Density-matrix conditions for a 12-site piece of the triangular lattice in the Hubbard model

The sites, with one orbital each, lie on a triangular grid:

   1   2
 3   4   5   6
           7   8   9  10
                11  12

The 19 nearest-neighbour bonds are 1–2, 3–4–…–10, 11–12, 1–3, 1–4, 2–4, 2–5, 5–7, 6–8, 8–11, 9–11, 9–12 and 10–12. The Hamiltonian is H = −t Σ hᵢⱼ + Σ εᵢnᵢ + U Σ nᵢ↑nᵢ↓, where hᵢⱼ = Σσ (c†ᵢσ cⱼσ + h.c.) hops along a bond. Here t = 1 and U = 2, so energies are in units of t. The site energy εᵢ is 1 on sites 2 and 11, and 0 elsewhere.

We bound E₀, the lowest energy of this finite lattice model with 11 electrons and any spin, by minimizing ⟨H⟩ under conditions that every two-electron density matrix obeys. The dual solutions are verified in interval arithmetic.

Bounds are rounded outwards (lower ones down, upper ones up). Gaps, gains and their percentages come from the printed numbers.

The one-electron levels are −3.190, −2.756, −2.040, −0.516, 0.217, 0.673, 0.822, 1, 1.479, 1.818, 2.121 and 2.374, so 11 free electrons leave an open shell, with one in the orbital at 0.673. The best determinant found gives E₀ ≤ −10.715 and a Lanczos vector of spin 1/2 over 731,808 determinants gives E₀ ≤ −11.343, a correlation energy of 0.628.

Averaged over spin rotations and the four permutations of the sites that preserve H, the one- and two-electron density matrices have 2067 distinct entries, which fix ⟨H⟩ and are tied by ⟨Σnᵢ⟩ = 11 and ⟨c†c(Σnᵢ − 11)⟩ = 0. Condition D asks for ⟨A†A⟩ ≥ 0 for every combination A of products cc, which gives blocks of 78 singlet and 66 triplet pairs. Alone, it lets all 55 electron pairs take the ground state of two electrons with the one-body terms divided by 10. That energy is at least −0.6033 for a singlet and −0.5947 for a triplet, so E₀ ≥ 55×(−0.6033) = −33.1815. This puts 9.09 electrons in one orbital.

Q does the same for c†c†, and G for c†c less a constant, with 144 charge and 144 spin operators. T1 and T2 ask for ⟨A†A + AA†⟩ ≥ 0 with A made of ccc or of c†cc, in which three-electron terms cancel. Here their terms lie on at most two sites or on one of the 28 connected triples. Symmetry splits the blocks further.

conditions | largest block | seconds | E₀ ≥ | gap/correlation energy
DQ | 37 | 4.4 | −13.137 | 286%
DG | 62 | 6.8 | −11.843 | 80%
DQG | 62 | 7.9 | −11.713 | 59%
DQG + T1 | 78 | 9.6 | −11.636 | 47%
DQG + T2 terms within a bond | 62 | 8.9 | −11.713 | 59%
DQG + T2 terms on any two sites | 174 | 12 | −11.670 | 52%
DQG + T1 + T2 | 240 | 25 | −11.528 | 29%

The optima found violate the missing conditions by these lowest eigenvalues, for A with a unit vector of coefficients over distinct products of spin orbitals.

optimum | Q (singlet, triplet) | G (charge, spin) | T1 (spin ½, 3/2) | T2 (spin ½, 3/2)
D | −4.3, −4.3 | −16, −41 | −3.3, −2.3 | −18, −17
DQ | imposed | −0.26, −0.33 | −0.072, −0.028 | −0.37, −0.32
DG | −0.053, −0.015 | imposed | −0.022, −0.015 | −0.027, −0.015
DQG | imposed | imposed | −0.018, −0.0081 | −0.023, −0.015
DQG + T1 | imposed | imposed | imposed | −0.011, −0.011

A most violated T2 operator at the DQG optimum has 1%, 67% and 32% of its weight on one, two and three sites. Of the 0.185 that T1 and T2 gain together, T1 alone brings 42% and T2 within bonds 0%. Taking one block out of DQG lowers its unrounded bound by 0.288 for G's spin block, 0.145 for D's singlets, 0.072 for Q's singlets, 0.028 for G's charge block and 0.014 for Q's triplets, and by under 0.001 for D's triplets. Some of the uncertified optimal moments compare with the symmetry-averaged trial state's as follows.

moment | DQ | DQG | all five | trial state
⟨n₁⟩ | 0.945 | 0.952 | 0.962 | 0.964
⟨n₂⟩ | 0.788 | 0.741 | 0.728 | 0.735
⟨n₃⟩ | 1.051 | 1.093 | 1.097 | 1.122
⟨n₄⟩ | 0.851 | 0.848 | 0.848 | 0.838
⟨n₅⟩ | 1.000 | 1.032 | 1.033 | 1.036
⟨n₁↑n₁↓⟩ | 0.057 | 0.128 | 0.147 | 0.166
⟨n₂↑n₂↓⟩ | 0.020 | 0.061 | 0.072 | 0.088
⟨n₃↑n₃↓⟩ | 0.115 | 0.194 | 0.209 | 0.237
⟨n₄↑n₄↓⟩ | 0.041 | 0.105 | 0.124 | 0.136
⟨n₅↑n₅↓⟩ | 0.102 | 0.186 | 0.206 | 0.222
⟨h₁₂⟩ | 0.456 | 0.570 | 0.574 | 0.551
⟨h₁₃⟩ | 1.246 | 1.143 | 1.149 | 1.175
⟨h₁₄⟩ | 0.802 | 0.792 | 0.785 | 0.807
⟨h₂₄⟩ | 0.988 | 0.980 | 0.992 | 1.011
⟨h₂₅⟩ | 1.060 | 1.009 | 1.017 | 1.044
⟨S₁·S₂⟩ | −0.031 | −0.050 | −0.031 | −0.021
⟨S₁·S₃⟩ | −0.583 | −0.222 | −0.216 | −0.203
⟨S₁·S₄⟩ | −0.224 | −0.083 | −0.071 | −0.069
⟨S₂·S₄⟩ | −0.321 | −0.144 | −0.140 | −0.125
natural occupation 5 | 1.881 | 1.784 | 1.763 | 1.882
natural occupation 6 | 0.616 | 0.773 | 0.824 | 0.996
natural occupation 7 | 0.311 | 0.290 | 0.256 | 0.090

As the electron number N varies, the first three rungs give these lower bounds.

N | best determinant | trial spin | E₀ ≤ | DQ | DG | DQG | last gap/correlation energy
7 | −14.448 | 1/2 | −14.760 | −15.576 | −14.867 | −14.843 | 27%
8 | −14.174 | 0 | −14.619 | −15.661 | −14.753 | −14.716 | 22%
9 | −13.420 | 1/2 | −13.897 | −15.205 | −14.136 | −14.085 | 39%
10 | −12.278 | 0 | −12.923 | −14.454 | −13.169 | −13.110 | 29%
11 | −10.715 | 1/2 | −11.343 | −13.137 | −11.843 | −11.713 | 59%
12 | −9.135 | 0 | −9.703 | −11.497 | −10.291 | −10.107 | 71%
13 | −7.410 | 3/2 | −7.884 | −9.576 | −8.534 | −8.306 | 89%